Two qubits with ZZ coupling, and one mode with anisotropic coupling

With Pauli matrices X, Y, Z and an untruncated oscillator a, in units of a's quantum,
H = 1.5(Z₁ + Z₂) + 0.25Z₁Z₂ + a†a + [(0.6(X₁ − X₂) − 0.3i(Y₁ − Y₂))a† + h.c.].
Bound the ground energy E from below, by sums of squares and by constraints on the ground state's moments.

Bounds are rounded outwards (lower ones down, upper ones up). Gaps and percentages come from the printed numbers, unless stated otherwise.

H is real and commutes with Z₁Z₂(−1)^(a†a) and the relabelling (2 → 1, 1 → 2, a → −a). A Ritz state with up to 10 quanta gives E ≤ −2.86503104, which is S ≈ 0.115 below the uncoupled level at −2.750. Dropping the square A†A with A = 0.6(X₁ − X₂) − 0.3i(Y₁ − Y₂) + a leaves −0.9 + 1.14(Z₁ + Z₂) + 0.72X₁X₂ + 0.18Y₁Y₂ + 0.25Z₁Z₂, so E ≥ −2.9931, a gap of 1.1 S.

Any other squares A†A may be dropped too, if what remains acts on the qubits alone. Letting A combine a, a† and qubit operators of the same symmetry gives −2.8732, closing 94% of that gap. Further terms in A, the best pair first, with the runners-up in brackets:
X₁X₂a and X₁X₂a†: −2.8667, 99% closed (in their place, the pair with Z₁Z₂a would reach about −2.8676 and that with Y₁Y₂a −2.8682).

Pruned and rounded, such a certificate is H = R + Σ Qᵢⱼvᵢ†vⱼ, with Q positive semidefinite and given by its lower triangle:
v = (X₁ − X₂, i(Y₁ − Y₂), a, a†),
Q = [0.39; −0.308, 0.254; 0.531, −0.374, 0.948; 0.069, −0.074, 0, 0.052].
Expanding reproduces H's terms with oscillators, here up to adjoints and relabelling:
X₁a: 0.531 + 0.069 = 0.6
iY₁a: 0.374 − 0.074 = 0.3
a†a: 0.948 + 0.052 = 1
What remains is R = −1.34 + 0.884(Z₁ + Z₂) + 0.78X₁X₂ + 0.508Y₁Y₂ + 0.25Z₁Z₂, whose lowest eigenvalue gives E ≥ −2.879. This short version closes 89% of the first gap.

Allowing every A that is linear in the oscillator is the same as minimizing ⟨H⟩ over moments of degree 2 with all ⟨A†A⟩ ≥ 0, and gives −2.865095. An eigenstate also has ⟨[H, O]⟩ = 0, which that optimum violates. Of the most violated cases, these four gain most, with shares from unrounded bounds:
[H, X₁Z₂a] = −0.6Z₂ − 0.3(X₁X₂ + Z₁Z₂) + 0.6iX₁Y₂ + 0.5iY₁a − X₁Z₂a + 3iY₁Z₂a + 0.6(X₁X₂a² − X₁X₂a†a + Z₁Z₂a² − Z₁Z₂a†a) + 1.2i(X₁Y₂a² + X₁Y₂a†a) has the mean −0.017. Imposed alone, it closes 58% of what is left.
[H, X₁a] = −0.6 − 0.3Z₁ + 0.6X₁X₂ − 0.3iX₁Y₂ − X₁a + 3iY₁a + 0.5iY₁Z₂a + 0.6(Z₁a² − Z₁a†a) has the mean −0.0088. Imposed alone, it closes 37% of what is left.
[H, iY₁a] = −0.3 − 0.6Z₁ + 0.6iY₁X₂ + 0.3Y₁Y₂ + 3X₁a − iY₁a + 0.5X₁Z₂a − 1.2(Z₁a² + Z₁a†a) has the mean 0.017. Imposed alone, it closes 34% of what is left.
[H, iY₁Z₂a] = −0.3Z₂ − 0.3iY₁X₂ − 0.6(Y₁Y₂ + Z₁Z₂) + 0.5X₁a + 3X₁Z₂a − iY₁Z₂a + 0.6i(Y₁X₂a² − Y₁X₂a†a) − 1.2(Y₁Y₂a² + Y₁Y₂a†a + Z₁Z₂a² + Z₁Z₂a†a) has the mean 0.0088. Imposed alone, it closes 7.8% of what is left.
A ground state has ⟨O†[H, O]⟩ ≥ 0 as well, since O cannot lower its energy. One case limits the fourth moment:
O = a²: ⟨1.2(X₁a†²a − X₂a†²a) − 0.6i(Y₁a†²a − Y₂a†²a) + 2a†²a²⟩ ≤ 0.

In the table O runs over the products whose commutator fits the degree, and ⟨Oᵢ†[H, Oⱼ]⟩ is a positive matrix. A row keeps the bound from a subset of its constraints if that came out higher.
constraints | moments | lower bound | gap/S | time
degree 2: squares | 19 | −2.865095 | 5.6e-4 | 10 ms
and [H, O] | 19 | −2.865044 | 1.1e-4 | 20 ms
and O†[H, O] | 19 | −2.865044 | 1.1e-4 | 40 ms
degree 4: squares alone | 44 | −2.865095 | 5.6e-4 | 40 ms
and O†[H, O] for O = a² | 44 | −2.8650395 | 7.4e-5 | 30 ms
and [H, O] | 44 | −2.86503191 | 7.6e-6 | 30 ms
and O†[H, O] | 44 | −2.86503191* | 7.6e-6 | 90 ms
*Proved, but the solver was too inaccurate to tell whether these constraints give more.
Squares of degree 4 alone gain nothing, as their quartic terms cannot cancel. The solver's residuals are bounded with the ground state's ‖aᵏψ‖ ≤ 1.8ᵏ, which follows from taking those powers for O. Maximizing ⟨H⟩ under the last row's constraints gives E ≤ −2.8650299 with no trial state.

With ⟨H⟩ held below the Ritz bound, the sixth row encloses these moments of the equal mixture of ground states:
moment | first row's optimum (uncertified) | proved
⟨Z₁⟩ | −0.922 | [−0.9232, −0.9231]
⟨Z₁Z₂⟩ | 0.861 | [0.8630, 0.8632]
⟨X₁a⟩ | −0.277 | [−0.2743, −0.2741]
⟨iY₁a⟩ | 0.119 | [0.1199, 0.1200]
⟨a²⟩ | 0.403 | [0.4009, 0.4011]
⟨a†a⟩ | 0.208 | [0.2025, 0.2027]